Frustrated array of π junctions at offset charge 1/2 on the triangular bilayer: moment bootstrap

On the infinite triangular bilayer (one layer directly above the other), each site has a phase θ and an integer charge n = −i∂/∂θ. A site has 6 in-plane bonds and 1 interlayer bond. With ν = n − 1/2 and θ_ij = θ_i − θ_j,
H = ½ Σ ν_i² + 0.2 Σ_in-plane cos θ_ij + 0.1 Σ_interlayer cos θ_ij.
Bound the ground-state energy per site, e.

Bounds and proved ranges are rounded outwards (lower ends down, upper ends up). Gaps come from the rounded bounds.

A first lower bound is an uncertainty relation. Let C + iS = −0.2 Σ_in-plane exp i(θ − θ_j) − 0.1 exp i(θ − θ_interlayer) around a site, so that C² + S² ≤ 1.69. For A = ν − i(1/2)S, A†A ≥ 0 reads ν² ≥ ½C − ¼S². A site's energy is at least ½ν² − ½C ≥ (1/8)C² − ¼C − 0.21125, so e ≥ −0.33625. Using instead ν² ≥ 1/4 and C ≤ 1.3 gives −0.525.

Trial states give the upper bounds 0.005 from a mean-field product with ⟨n⟩ = 0.50 and |⟨exp iθ⟩| = 0.66; 0.002 from a product of clusters of 4 sites.

The bootstrap works with the moments of a large periodic lattice's ground state, which stays a ground state when averaged over the space group, complex conjugation, the global phase and (θ, ν) → (−θ, −ν). Let 1 be a neighbour of site 0 across an in-plane bond and 2 be a neighbour across an interlayer bond, with a prime for another such neighbour, and average over the choices. Products are Weyl-ordered. Then
e = ½⟨ν²⟩ + 0.6⟨cos(θ₀ − θ₁)⟩ + 0.05⟨cos(θ₀ − θ₂)⟩.
Minimizing this under constraints that the ground state obeys gives a lower bound. For any operators O, the matrix ⟨O†O′⟩ is positive (positivity), and ⟨[H, O]⟩ = 0 (stationarity). As no O can lower the energy, the matrix G(O, O′) = ½⟨O†[H, O′] + O′†[H, O]⟩ is positive too (stability). For example,
⟨[H, ν₀ exp i(θ₀ − θ₁)]⟩ = 0.1 + ½⟨cos(θ₁ − θ₁′)⟩ + 0.05⟨cos(θ₁ − θ₂)⟩ − ⟨ν₀ν₁ cos(θ₀ − θ₁)⟩ + ⟨ν₀² cos(θ₀ − θ₁)⟩ − 0.1⟨cos(2θ₀ − 2θ₁)⟩ − ½⟨cos(2θ₀ − θ₁ − θ₁′)⟩ − 0.05⟨cos(2θ₀ − θ₁ − θ₂)⟩ = 0
⟨[H, ν₀ exp i(θ₀ − θ₂)]⟩ = 0.05 + 0.6⟨cos(θ₁ − θ₂)⟩ − ⟨ν₀ν₂ cos(θ₀ − θ₂)⟩ + ⟨ν₀² cos(θ₀ − θ₂)⟩ − 0.05⟨cos(2θ₀ − 2θ₂)⟩ − 0.6⟨cos(2θ₀ − θ₁ − θ₂)⟩ = 0
G(ν, ν) = −0.6⟨cos(θ₀ − θ₁)⟩ − 0.05⟨cos(θ₀ − θ₂)⟩
G(exp(iθ), exp(iθ)) = 1/2
G(ν exp(iθ), ν exp(iθ)) = 1/8 + (3/2)⟨ν²⟩ − 0.6⟨cos(θ₀ − θ₁)⟩ − 0.05⟨cos(θ₀ − θ₂)⟩
G(exp(iθ), ν exp(iθ)) = 1/4 + ⟨ν²⟩

The first rung is positivity for the operators 1, ν₀, and ν_j and exp ±iθ_0j for the 7 neighbours j of site 0. Later rungs add stationarity and stability, which grow with the moments in use, and these groups of operators (not counting any that the first rung has):
phases (26 operators): exp iθ within two steps
two-step (78 operators): exp iθ_ik for two-step paths ijk that contain site 0
doubles (14 operators): exp 2iθ_ij on bonds at site 0
kicks (44 operators): exp iθ_i times 1, ν_i, ν_j or exp iθ_ij on the same bonds
currents (28 operators): ν_i exp ±iθ_ij there
integers: ⟨O†N(N − 1)O′⟩ is positive for phase factors O, as N = n₀ or n₀ + n_j is a whole number
Each dual certificate is checked in interval arithmetic. Its residual is controlled by a priori bounds from ⟨ν²⟩ ≤ 1.6, which holds because e is at most the energy of n = 0.

Each row keeps the earlier constraints. Where there was a choice, the first column shows the gap that each candidate would leave, and the best was taken. Gaps to 0.002 are relative to the best trial state's gain over the state n = 0, which is 1/8 − 0.002 = 0.123.
gap if added | added | moments | largest matrix | e ≥ | gap | seconds (other candidates excluded)
– | first rung | 17 | 23 | −0.147 | 121% | 0.02
phases 121%, two-step 87%, doubles 118%, kicks 75%, currents 75%, integers 105%, stationarity 121%, stability 121% | kicks | 55 | 44 | −0.090 | 75% | 0.07
phases 71%, two-step 74%, doubles 75%, currents 75%, integers 58%, stationarity 72%, stability 74% | integers | 136 | 44 | −0.069 | 58% | 0.08
phases 50%, two-step 56%, doubles 58%, currents 53%, stationarity 55%, stability 58% | phases | 162 | 62 | −0.059 | 50% | 0.1
two-step 49%, doubles 50%, currents 43%, stationarity 46%, stability 49% | currents | 166 | 62 | −0.051 | 43% | 0.2
two-step 38%, doubles 43%, stationarity 41%, stability 42% | two-step | 795 | 129 | −0.045 | 38% | 1
doubles 38%, stationarity 38%, stability 37% | stability | 1194 | 129 | −0.044 | 37% | 5
doubles 37%, stationarity 35% | stationarity | 1194 | 129 | −0.041 | 35% | 5
– | doubles | 1278 | 143 | −0.041 | 35% | 7
The last rung has 73 stationarity equations. Its gap is 58% without integers, 44% without currents, 41% without two-step, 37% without stability, 37% without stationarity and still 35% without any one of doubles, kicks or phases.

Some optimal moments of the first and last rungs follow. They are uncertified, and quantities at an optimum use their unrounded values. Extremizing a moment on the last rung, with the energy held below the best trial state's, proves a range for it. A dash marks a first-rung moment that isn't in e, or a range that wasn't calculated.
moment | first rung | last rung | proved range
⟨ν²⟩ | 0.13 | 0.29 | 0.25 to 0.42
⟨cos(θ₀ − θ₁)⟩ | −0.31 | −0.27 | −0.30 to −0.17
⟨cos(θ₀ − θ₂)⟩ | −0.48 | −0.47 | −0.59 to 0.40
⟨ν₀ν₁⟩ | – | −0.029 | –
⟨cos(2θ₀ − 2θ₁)⟩ | – | −0.033 | –
At the last optimum, G(exp(iθ), ν exp(iθ))² ≤ G(exp(iθ), exp(iθ)) G(ν exp(iθ), ν exp(iθ)) reads 0.539² ≤ 0.500 × 0.743. In all, −0.041 ≤ e ≤ 0.002.

With kicks, integers, phases, currents and two-step added, at other Josephson couplings:
factor | e ≥ | trial state's e | ⟨ν²⟩
1/4 | 0.088 | 0.101 | 0.249 to 0.298
1/2 | 0.047 | 0.072 | 0.24 to 0.36
2 | −0.250 | −0.181 | 0.25 to 0.70
4 | −0.719 | −0.634 | 0.30 to 1.02